Temple and Lehmann bounds for a Gaussian shell in the g wave

In the continuum in three dimensions, H = −∇² + V(r) (ħ = 1, mass ½), with V(r) = −40e^(−(r − 1)²). Bound the lowest level E with ℓ = 4, using N-term polynomials in r times r⁵ e^(−4r) or in r² times r⁵ e^(−1.5r²) as reduced radial functions. Errors are relative to the binding energy.

Bounds are rounded outwards (lower ones down, upper ones up), and Temple's parameter ρ is rounded down. Errors and the gap come from the printed numbers.

Temple's bound, E ≥ ⟨H⟩ − σ²/(ρ − ⟨H⟩) with σ² = ⟨H²⟩ − ⟨H⟩², follows from (H − E)(H − ρ) ≥ 0. It needs a ρ above ⟨H⟩ and no higher than the rest of this sector's spectrum. Interval arithmetic shows V + 20/r² ≥ 8.192/sinh²(0.64r) − 64.925696 sech²(0.64r). That Pöschl–Teller potential, a constant plus α²s(s − 1)/sinh²(αr) − α²b(b + 1) sech²(αr) with α = 0.64, s = 5 and b = 12.1, adds −α²(b − s − 2n)² to that constant for n nodes. It therefore has its second level at −(0.64·5.1)² ≈ −10.654, so take ρ = −10.7. For reference, node counting gives −17.6302446 < E < −17.6302445. The tables give the N-term Ritz upper bound, that state's variance and Temple bound, and Lehmann's lower bound. Brackets give errors from the middle of the node count's interval.

For u = r⁵ e^(−4r), Hu/u = 40/r − 16 − 40e^(−(r − 1)²). ⟨1/r⟩ = 4/5 = 0.8 and ⟨e^(−(r − 1)²)⟩ ≈ 0.791113, so ⟨H⟩ ≈ −15.6445. The square is 1600/r² − 1280/r + 256 − 3200e^(−(r − 1)²)/r + 1280e^(−(r − 1)²) + 1600e^(−2(r − 1)²), so ⟨H²⟩ ≈ 1137.778 − 1024.000 + 256.000 − 2158.803 + 1012.625 + 1087.333 ≈ 310.93 and σ² ≈ 66.18. Temple subtracts 66.18/4.945 ≈ 13.38.
With u normalized and ru added, the matrices of 1, H and H² are S ≈ [[1, 1.375], [1.375, 2.0625]], H ≈ [[−15.6445, −21.9915], [−21.9915, −31.0703]] and G ≈ [[310.933, 400.87], [400.87, 544.776]]. From the unrounded entries, Ritz's equation is λ² + 16.6426λ + 14.2715 ≈ 0. Lehmann's bound, the best Temple bound in the span, is the root below ρ of det(G − ρH − λ(H − ρS)), here λ² + 8.06346λ − 361.729 ≈ 0.
N | Ritz | its σ² | its Temple bound | Lehmann
1 | −15.64 (11%) | 66.2 | −29.1 (65%) | −29.1 (65%)
2 | −15.7 (11%) | 52.4 | −26.2 (49%) | −23.5 (33%)
3 | −17.23 (2.3%) | 12.6 | −19.2 (8.9%) | −19.1 (8.3%)
4 | −17.37 (1.5%) | 17.9 | −20.1 (14%) | −19.1 (8.3%)
6 | −17.593 (0.21%) | 2.20 | −17.92 (1.6%) | −17.88 (1.4%)
8 | −17.611 (0.11%) | 1.51 | −17.83 (1.1%) | −17.74 (0.62%)
At N = 8 (0.8 s), the Ritz state's innermost 1% of probability carries 54% of σ², and its outermost 1% carries 15%.

For u = r⁵ e^(−1.5r²), Hu/u = 33 − 9r² − 40e^(−(r − 1)²). ⟨r²⟩ = 11/6 ≈ 1.8333333 and ⟨e^(−(r − 1)²)⟩ ≈ 0.84950842, so ⟨H⟩ ≈ −17.48034. The square is 1089 − 594r² + 81r⁴ − 2640e^(−(r − 1)²) + 720r²e^(−(r − 1)²) + 1600e^(−2(r − 1)²), so ⟨H²⟩ ≈ 1089.0000 − 1089.0000 + 321.7500 − 2242.7022 + 1035.9958 + 1194.8466 ≈ 309.890 and σ² ≈ 4.328. Temple subtracts 4.328/6.780 ≈ 0.6383.
Adding r²u gives S ≈ [[1, 1.83333], [1.83333, 3.97222]], H ≈ [[−17.4803, −32.8053], [−32.8053, −64.3315]] and G ≈ [[309.89, 581.3], [581.3, 1109.25]]. From the unrounded entries, Ritz's equation is λ² + 22.05995λ + 79.11288 ≈ 0. Lehmann's is λ² + 20.77239λ + 50.98548 ≈ 0.
N | Ritz | its σ² | its Temple bound | Lehmann
1 | −17.48 (0.85%) | 4.33 | −18.12 (2.8%) | −18.12 (2.8%)
2 | −17.552 (0.44%) | 2.75 | −17.96 (1.9%) | −17.93 (1.7%)
3 | −17.592 (0.22%) | 1.43 | −17.80 (0.96%) | −17.80 (0.96%)
4 | −17.6281 (0.012%) | 0.103 | −17.643 (0.072%) | −17.642 (0.067%)
6 | −17.63011 (0.00076%) | 0.0106 | −17.6317 (0.0083%) | −17.6316 (0.0077%)
8 | −17.630224 (0.00012%) | 0.00182 | −17.63049 (0.0014%) | −17.63047 (0.0013%)
At N = 8 (0.9 s), the Ritz state's innermost 1% of probability carries 22% of σ², and its outermost 1% carries 27%. The node count's ρ = −5.2 would take Lehmann's bound to −17.63036 (0.00065%).

With ρ = −10.7, the tables give at best −17.63047 ≤ E ≤ −17.630224, a gap of 0.0014%.